Band bottom of a body-centred tetragonal array of quantum dots with space group I4₁md

A particle in the infinite continuum has H = −∇²/(4π²) + V. The cell is spanned by perpendicular vectors of lengths 1, 1 and 1.25, with the extra translation (1/2, 1/2, 1/2). With centres in fractional coordinates, V = −1 in balls of radius 0.14 centred at (0, 0, 0) and (0, 1/2, 1/4); V = −1 in balls of radius 0.07 centred at (0, 0.2, 3/4), (0, 0.8, 3/4), (0.2, 1/2, 0) and (0.3, 0, 1/2); and V = 0 elsewhere. Bound its least energy E₀.

Bounds are rounded outwards (lower ones down, upper ones up), and each term in a sum's upper bound is rounded up. Percentage widths come from the printed numbers.

The balls fill f = 4×(4π/3)×0.14³/1.25 ≈ 0.036781 and 8×(4π/3)×0.07³/1.25 ≈ 0.0091952 of the cell. So ⟨V⟩ ≈ −0.0459762, its variance is σ² ≈ 0.04386, and −1 ≤ E₀ ≤ −0.04597. Wave vectors are listed in the reciprocal basis, so exp(2πi G·r) is periodic for integers G = (h, j, l) with h + j + l even, and |G|² = h² + j² + 0.64l². The ground state is periodic, and every wave but the constant has kinetic energy t = |G|² ≥ 1.64. Temple's bound is ⟨V⟩ − σ²/(1.64 − 1 − ⟨V⟩) ≥ −0.1100. Capping all those t at 1.64 lowers H to 1.64 + V minus 1.64 times the projector on the constant. So E is a lower bound if 1.64 + V − E is positive, with harmonic mean at least 1.64. At E = −0.10167 that mean is 1/(0.036781/0.74167 + 0.0091952/0.74167 + 0.9540238/1.74167) ≈ 1.640006.

The Fourier coefficients are V(G) = Σ V f F S, where F = 3(sin x − x cos x)/x³ at x = 2π|G| × radius, and S is the mean of exp(−2πi G·r) over the centres. Let w sum |V(G)|² over a set of equivalent G, so that by Parseval the w total σ². Among the first shells, it vanishes for (1, 1, 0) and (0, 0, 2). Off the constant, H ≥ t − 1, so by the Schur complement any E below 0.64 with Σ w/(t − 1 − E) ≤ ⟨V⟩ − E is a lower bound. Try E = −0.0584, with F and w calculated from unrounded values:

G | count | t | x | F | S | w | w/(t − 0.9416) ≤
(1, 0, 1) | 8 | 1.64 | 1.13, 0.56 | 0.879, 0.969 | 0.5 − 0.5i, 0.155 + 0.5i | 0.0035565 | 0.005093
(2, 0, 0) | 4 | 4 | 1.76, 0.88 | 0.723, 0.925 | 1, 0.095 | 0.003003 | 0.000982
(1, 1, 2) | 8 | 4.56 | 1.88, 0.94 | 0.689, 0.915 | 1, −0.309 | 0.004136 | 0.001144
(2, 1, 1) | 16 | 5.64 | 2.09, 1.04 | 0.626, 0.895 | 0.5 + 0.5i, 0.405 + 0.155i | 0.006145 | 0.001308
(2, 0, 2) | 8 | 6.56 | 2.25, 1.13 | 0.576, 0.879 | 0, −0.905 | 0.000427 | 0.000077
(1, 0, 3) | 8 | 6.76 | 2.29, 1.14 | 0.566, 0.875 | 0.5 + 0.5i, 0.155 − 0.5i | 0.00141 | 0.000243

The remaining 0.02518, or 57% of σ², has t ≥ 8 and adds at most 0.003568. The total, 0.012415, is under ⟨V⟩ − E ≥ 0.012423, so E₀ ≥ −0.0584, which beats −0.10167.

Now keep all waves below t = Λ, and write [g] for a function's matrix in them. Schur's bound subtracts ([V²] − [V]²)/(Λ − 1 − E) from [V]. Capping the kinetic energy at Λ replaces [V] by [1/(Λ + V − E)]⁻¹ − Λ + E, since a positive g is at least [1/g]⁻¹. Either way, E is a lower bound if t plus that matrix has no eigenvalue below E.

waves | Λ | Ritz (upper) | Schur | capped | width/(⟨V⟩ − E₀) | time
1 | 1.64 | −0.045 | −0.105 | −0.102 | 771% | 4 ms
15 | 4 | −0.048 | −0.063 | −0.063 | 203% | 5 ms
59 | 8 | −0.0519 | −0.0564 | −0.0561 | 57% | 14 ms
161 | 16 | −0.0530 | −0.0543 | −0.0543 | 18% | 80 ms
395 | 29 | −0.05325 | −0.05378 | −0.05377 | 7.0% | 0.7 s
1001 | 52.8 | −0.05337 | −0.05357 | −0.05356 | 2.6% | 9.3 s

So −0.05356 ≤ E₀ ≤ −0.05337. The table's percentages take ⟨V⟩ − E₀ as 0.0073938. From 161 waves on, the width falls about as Λ^−1.6. The Ritz state has kinetic energy 0.0087, and 5.2% and 0.96% of its weight in the two sets of balls, which fill 3.7% and 0.92%.

Second-order perturbation theory has Σw/t ≈ 0.002169 + 0.000751 + 0.000907 + 0.001090 + 0.000065 + 0.000209, plus at most 0.003148. Its energy, in [−0.05432, −0.05116], isn't placed on either side of E₀ by these bounds.

At other strengths:

V scaled by | ⟨V⟩ | capped, one wave | E₀ from 395 waves
−1 | 0.04598 | 0.02887 | [0.04023, 0.04060]
0.25 | −0.01149 | −0.01344 | [−0.011924, −0.011896]
1 | −0.04598 | −0.10167 | [−0.05377, −0.05325]
4 | −0.18390 | −2.48154 | [−0.427, −0.408]